Free energy of the three-level solid-on-solid model on the bilayer honeycomb lattice

The infinite bilayer honeycomb lattice has sites A, B, C and D in each cell (x,y). The bonds are A–B, A–C, A–C(−1,0), A–C(0,−1), B–D, B–D(−1,0), B–D(0,−1), C–D and their translates, where a bare letter means cell 0. Each site has a height h = 0 to 2, with steps gᵢⱼ = |hᵢ − hⱼ|, and eᵢ is 1 at either wall (h = 0 or 2) and 0 between them. The Boltzmann weight has a factor (4/5)^gᵢⱼ for each bond and 3^eᵢ for each site. Z sums these weights on a box of N sites with free boundaries. Bound p = lim (ln Z)/N, which is −βf per site.

Bounds are rounded outwards (lower ones down, upper ones up). Gaps and percentages come from the printed numbers.

Give the states 0, 1, 2 independent probabilities (5/12, 1/6, 5/12) on every site. By Gibbs–Bogoliubov, p is at least any state's entropy plus its mean log weight, here 1.0282 + (35/18) ln(4/5) + (5/6) ln 3, so p ≥ 1.5098.

Order the sites by y, then x, then letter, and write the weight as a product of one factor W per site, which depends on that site and on a few earlier ones, its shield. Summing over the last site turns its W into a number R(shield), and so on backwards, so each site multiplies Z by between min R and max R. Moving a positive factor from some sites in one W to their translates in another leaves p unchanged, and can make R more even. Each site is numbered 0, and its shield 1, 2, … is the first k of its list, but always includes those before the semicolon, with which it interacts.
A: C(−1,0), C(0,−1); D(−1,0), D(0,−1), C(1,−1), D(1,−1), C(2,−1)
B: A, D(−1,0), D(0,−1); D(1,−1), C(1,−1), D(2,−1), C(−1,0)
C: A; B, C(1,−1), D(1,−1), C(−1,0), C(2,−1), D(−1,0)
D: C, B; D(1,−1), C(1,−1), D(−1,0), D(2,−1), C(−1,0)
Shield states are listed up to reflecting the heights.

With nothing moved, only the sites that interact with site 0 matter.
A: W = (4/5)^(g₀₁ + g₀₂) · 3^e₀, so R(00) = 3 + 16/25 + 768/625 = 3043/625, R(01) = R(10) = 12/5 + 4/5 + 192/125 = 592/125, R(02) = 2×48/25 + 16/25 = 112/25, R(11) = 2×48/25 + 1 = 121/25.
B: W = (4/5)^(g₀₁ + g₀₂ + g₀₃) · 3^e₀, so R(000) = 3.000 + 0.512 + 0.786 = 4.298, R(001) = R(010) = R(100) = 2.400 + 0.640 + 0.983 = 4.023, R(002) = R(020) = R(022) = 1.920 + 0.512 + 1.229 = 3.661, R(011) = R(101) = R(110) = 1.920 + 0.800 + 1.229 = 3.949, R(012) = R(021) = R(102) = 2×1.536 + 0.640 = 3.712, R(111) = 2×1.536 + 1 = 4.072.
C: W = (4/5)^g₀₁ · 3^e₀, so R(0) = 3 + 4/5 + 48/25 = 143/25, R(1) = 2×12/5 + 1 = 29/5.
D: W = (4/5)^(g₀₁ + g₀₂) · 3^e₀, so R(00) = 3 + 16/25 + 768/625 = 3043/625, R(01) = R(10) = 12/5 + 4/5 + 192/125 = 592/125, R(02) = 2×48/25 + 16/25 = 112/25, R(11) = 2×48/25 + 1 = 121/25.
Hence, rounding outwards, 112/25 × 3.660 × 143/25 × 112/25 ≤ e^(4p) ≤ 3043/625 × 4.299 × 29/5 × 3043/625, and 1.510 ≤ p ≤ 1.596.

At k = 2, move factors from 1,2 of D to 0,2 of C.
A: W = (4/5)^(g₀₁ + g₀₂) · 3^e₀, so R(00) = 3 + 16/25 + 768/625 = 3043/625, R(01) = R(10) = 12/5 + 4/5 + 192/125 = 592/125, R(02) = 2×48/25 + 16/25 = 112/25, R(11) = 2×48/25 + 1 = 121/25.
B: W = (4/5)^(g₀₁ + g₀₂ + g₀₃) · 3^e₀, so R(000) = 3.000 + 0.512 + 0.786 = 4.298, R(001) = R(010) = R(100) = 2.400 + 0.640 + 0.983 = 4.023, R(002) = R(020) = R(022) = 1.920 + 0.512 + 1.229 = 3.661, R(011) = R(101) = R(110) = 1.920 + 0.800 + 1.229 = 3.949, R(012) = R(021) = R(102) = 2×1.536 + 0.640 = 3.712, R(111) = 2×1.536 + 1 = 4.072.
C: W = (4/5)^g₀₁ · 3^e₀ · (19/20)^g₀₂, so R(00) = 3 + 19/25 + 1083/625 = 3433/625, R(01) = 57/20 + 4/5 + 228/125 = 2737/500, R(02) = 1083/400 + 19/25 + 48/25 = 431/80, R(10) = 12/5 + 19/20 + 1083/500 = 1379/250, R(11) = 2×57/25 + 1 = 139/25.
D: W = (4/5)^(g₀₁ + g₀₂) · 3^e₀ · (20/19)^g₁₂, so R(00) = 3 + 16/25 + 768/625 = 3043/625, R(01) = R(10) = 48/19 + 16/19 + 768/475 = 2368/475, R(02) = 2×768/361 + 256/361 = 1792/361, R(11) = 2×48/25 + 1 = 121/25.
Hence, rounding outwards, 112/25 × 3.660 × 431/80 × 121/25 ≤ e^(4p) ≤ 3043/625 × 4.299 × 139/25 × 2368/475, and 1.514 ≤ p ≤ 1.591.

At k = 4, move factors from 1 of C to 0 of A; 1,2 of A to 0,3 of C; 1,2 of B to 0,3 of A; 1,3 of B to 0,4 of A; 2,3 of B to 0,3 of D; 1,2 of C to 1,0 of B and 1,2 of D to 0,2 of C.
A: W = (4/5)^(g₀₁ + g₀₂) · 3^e₀ · (48/49)^e₀ · (30/29)^g₁₂ · (34/35)^(g₀₃ + g₀₄). The 41 sums run from R(0022) = 2.617 + 0.604 + 1.204 = 4.425 to R(0000) = 2.939 + 0.604 + 1.072 = 4.615.
B: W = (4/5)^(g₀₁ + g₀₂ + g₀₃) · 3^e₀ · (35/34)^(g₁₂ + g₁₃) · (36/35)^g₂₃ · (138/139)^g₀₁. The 41 sums run from R(1110) = 2×1.525 + 1 = 4.050 to R(0000) = 3.000 + 0.508 + 0.775 = 4.283.
C: W = (4/5)^g₀₁ · 3^e₀ · (49/48)^e₁ · (29/30)^g₀₃ · (139/138)^g₁₂ · (25/26)^g₀₂. The 41 sums run from R(1020) = 2.259 + 0.936 + 2.235 = 5.430 to R(0100) = 2.966 + 0.795 + 1.774 = 5.535.
D: W = (4/5)^(g₀₁ + g₀₂) · 3^e₀ · (35/36)^g₀₃ · (26/25)^g₁₂. The 41 sums run from R(0020) = 2.836 + 0.622 + 1.229 = 4.687 to R(0100) = 2.496 + 0.809 + 1.510 = 4.815.
Hence, rounding outwards, 4.424 × 4.049 × 5.430 × 4.686 ≤ e^(4p) ≤ 4.615 × 4.284 × 5.536 × 4.815, and 1.530 ≤ p ≤ 1.567.

Next, arbitrary moved factors are optimized for each side separately, the lower one by a local search. The upper bound is then the Markov entropy decomposition, which replaces the entropy per site by that of a site given its shield. Gaps are relative to Δ = p − 1.4343, the gain over uniformly random states, which is 0.113 at the midpoint of the best bounds.
k | shield states | p ≥ | p ≤ | gap/Δ | time
1 | 26 | 1.518 | 1.591 | 65% | 0.2 s
2 | 29 | 1.526 | 1.582 | 50% | 0.1 s
3 | 56 | 1.534 | 1.562 | 25% | 0.2 s
4 | 164 | 1.5447 | 1.5497 | 4.4% | 0.2 s
5 | 488 | 1.5458 | 1.5487 | 2.6% | 0.5 s
6 | 1,460 | 1.5466 | 1.5478 | 1.1% | 2 s
7 | 4,376 | 1.54679 | 1.54763 | 0.74% | 21 s

The Bethe approximation, 1.54618, lies 0.54% of Δ below the best lower bound. At k = 5, the upper bound is 1.596 with nothing moved, 1.5902 with one-site factors and 1.5487 with pairs, as with all factors.

The local distribution that attains the k = 7 upper bound has, uncertified, ⟨gᵢⱼ⟩ = 0.799 and ⟨eᵢ⟩ = 0.850, against 0.972 and 0.833 in the product state. With the weight 3^(eᵢ) changed to w^(eᵢ), w = 30/11 gives p ≤ 1.46726 and w = 33/10 gives p ≤ 1.62934. As p is convex in ln w, with slope ⟨eᵢ⟩, chords to p ≥ 1.54679 prove 0.834 ≤ ⟨eᵢ⟩ ≤ 0.867, averaged over sites.